Two protons and six neutrons in the 0f7/2 shell with a Gaussian force: bounds on the lowest I = 2, T = 2 level

Two protons and six neutrons occupy one j = 7/2 orbit, a finite basis of 16 states, as in the simplest model of ⁴⁸Ti on a ⁴⁰Ca core. In MeV,
H = −2 n₀ − 1.07 n₁ − 0.53 n₂ − 0.55 n₃ − 0.28 n₄ − 0.56 n₅ − 0.16 n₆ − 1.15 n₇,
where n_J counts the pairs of angular momentum J = 0, …, 7 (isospin 1 for even J, 0 for odd). The pair energies come, scaled and rounded, from an attraction ∝ exp(−r²/μ²) that acts only in even partial waves, with μ = 0.5 in units of the oscillator length. Bound E, the lowest of the eight levels with total spin I = 2 and isospin T = 2.

Bounds are rounded outwards (lower ones down, upper ones up), and the certificate's collected terms down. Gaps and percentages come from the printed numbers.

⟨H⟩ depends only on the mean n_J ≥ 0, so minimizing it under any conditions that every state obeys bounds E from below. There are 8·7/2 = 28 pairs, so E ≥ 28·(−2) = −56. Written as a sum over pairs, T² fixes Y = n₀ + n₂ + n₄ + n₆ at T(T + 1)/2 + 3·8·6/8 = 21. Likewise I² fixes X = 2 n₁ + 6 n₂ + 12 n₃ + 20 n₄ + 30 n₅ + 42 n₆ + 56 n₇ at I(I + 1) + 8·6·j(j + 1) = 6 + 756 = 762. These sum rules give −33.85, at n₀ = 256/21, n₆ = 185/21 and n₇ = 7.

The square of the rank-k multipole operator (k = 2, …, 7) can't be negative. Recoupled into pairs, it is G_k = 8 + 2 Σ R_k(J) n_J ≥ 0, with R_k(J) = −8(−1)^J{7/2 7/2 J; 7/2 7/2 k} (a 6j symbol). The isovector one (k ≥ 1) is G′_k = 24 + 2 (Σ_(J even) − 3 Σ_(J odd)) R_k(J) n_J ≥ 0. The SO(5) quasi-spin Casimir gives n₀ = [(8 − v)(14 − v)/4 + t(t + 1) − 6]/8 at seniority v and reduced isospin t. State counting allows (v, t) = (2, 1), (4, 2), (4, 1) and (4, 0), with n₀ = 7/4, 5/4, 3/4 and 1/2, so 1/2 ≤ n₀ ≤ 7/4.

Of these 15 inequalities the minimum violates eight. Each step imposes the violated one that raises the bound most. Only the closest runners-up are named, and bounds come from the unrounded minima.
1. Imposing n₀ ≤ 7/4 gives E ≥ −19.14, at n₀ = 7/4, n₂ = 877/72, n₆ = 509/72 and n₇ = 7. In its place, G₇ (which was −16) would give −24.10, G₅ (which was −18) would give −25.94 and G₃ (which was −22) would give −25.98.
2. G₇ = 8 − (12870 n₀ − 10010 n₁ + 6006 n₂ − 2730 n₃ + 910 n₄ − 210 n₅ + 30 n₆ − 2 n₇)/6435 is −6.90 there. Imposing G₇ ≥ 0 gives E ≥ −17.66, at n₀ = 7/4, n₁ ≈ 2.34, n₂ ≈ 8.67, n₆ ≈ 10.58 and n₇ ≈ 4.66. In its place, G′₁ (which was −27) would give −17.88, G₃ (which was −0.97) would give −19.06 and G₄ (which was −0.34) would give −19.10.
3. G₃ = 8 − (462 n₀ + 286 n₁ + 22 n₂ − 186 n₃ − 202 n₄ + 6 n₅ + 238 n₆ − 98 n₇)/231 is −8.15 there. Imposing G₃ ≥ 0 gives E ≥ −17.59, at n₀ = 7/4, n₁ = 107/64, n₂ ≈ 6.88, n₄ ≈ 4.57, n₆ ≈ 7.80 and n₇ = 341/64.
4. G′₁ = 24 − (126 n₀ − 354 n₁ + 102 n₂ − 234 n₃ + 46 n₄ − 18 n₅ − 42 n₆ + 294 n₇)/63 is −4.25 there. Imposing G′₁ ≥ 0 gives E ≥ −17.32, at n₀ = 7/4, n₁ = 107/54, n₂ ≈ 5.98, n₄ ≈ 5.29, n₆ ≈ 7.99 and n₇ = 271/54.
Now all 15 hold, and G₇ is no longer tight. For a certificate, subtract the conditions with rounded multipliers, collect terms, and give all 28 pairs the lowest coefficient:
H ≥ H − 1.2443 (7/4 − n₀) − 0.079583 G₃ − 0.064088 G′₁ − 0.87982 (Y − 21) − 0.0082758 (X − 762)
≥ 20.4300 − 1.3482 n₀ − 1.3482 n₁ − 1.3482 n₂ − 0.9515 n₃ − 1.3482 n₄ − 0.8246 n₅ − 1.3482 n₆ − 1.3482 n₇
≥ 20.4300 − 28·1.3482 ≥ −17.32.
Leaving out one group at a time, the linear program falls to −18.27 without seniority, to −17.88 without the odd-rank G_k and to −17.59 without the G′_k, and can spare the even-rank G_k.

Trial states in this sector bound E from above. One of greatest G₂, with n_J ≈ 1.59, 0.76, 4.84, 1.62, 5.88, 1.13, 8.69, 3.49, gives E ≤ −15.13. The best I = 2, T = 2 vector in 65 determinants (20 ms), with n_J ≈ 1.72, 0.76, 4.70, 1.41, 5.92, 1.44, 8.67, 3.39, gives E ≤ −15.26. The best vector's excess of 2.06 MeV over −17.32 comes from the certificate's terms (multiplier times value in the unrounded state), led by 0.5236·1.44 for n₅ (37%), 0.3967·1.41 for n₃ (27%), 0.064088·8.51 for G′₁ (26%) and 0.079583·1.96 for G₃ (8%).

For O of the form a†a†a† (T1) or a†a†a (T2), the three-body terms of O†O + OO† ≥ 0 cancel, which leaves 37 matrix conditions on the n_J, of size ≤ 8. Step 4 violates 17, above all T2 at rank 9/2 and isospin 1/2. That one implies −n₀ + 57 n₁ − 30 n₂ + 153 n₃ − 8 n₄ + 74 n₅ + 18 n₆ − 59 n₇ ≥ 0, where step 4 has −263, and this cut alone gives −16.34. With all 37, a minimum (uncertified) has n_J ≈ 1.75, 1.15, 5.07, 0.97, 5.55, 1.12, 8.62, 3.76.
conditions | E ≥ | gap | time
sum rules | −33.85 | 775% | <1 ms
linear program | −17.32 | 86% | 1 ms
+ T1 | −16.00 | 31% | 30 ms
+ T2 | −15.84 | 24% | 70 ms
Gaps to the upper bound are shares of the 2.40 MeV of binding below −12.86, the mean energy of all T = 2 states. So −15.84 ≤ E ≤ −15.26 MeV, with the lower bound from the T2 row, whose own certificate isn't printed.

For 8 nucleons and I = 2, each isospin has its own value of Y, and so its own two lower bounds and upper bound:
T | levels | linear program | + T1, T2 | E ≤
0 | 13 | −20.20 | −19.13 | −18.59
1 | 13 | −19.25 | −18.11 | −16.79
2 | 8 | −17.32 | −15.84 | −15.26
3 | 1 | −13.50 | −12.40 | −11.16
This proves that T = 0 lies lowest, by at least 0.48 MeV.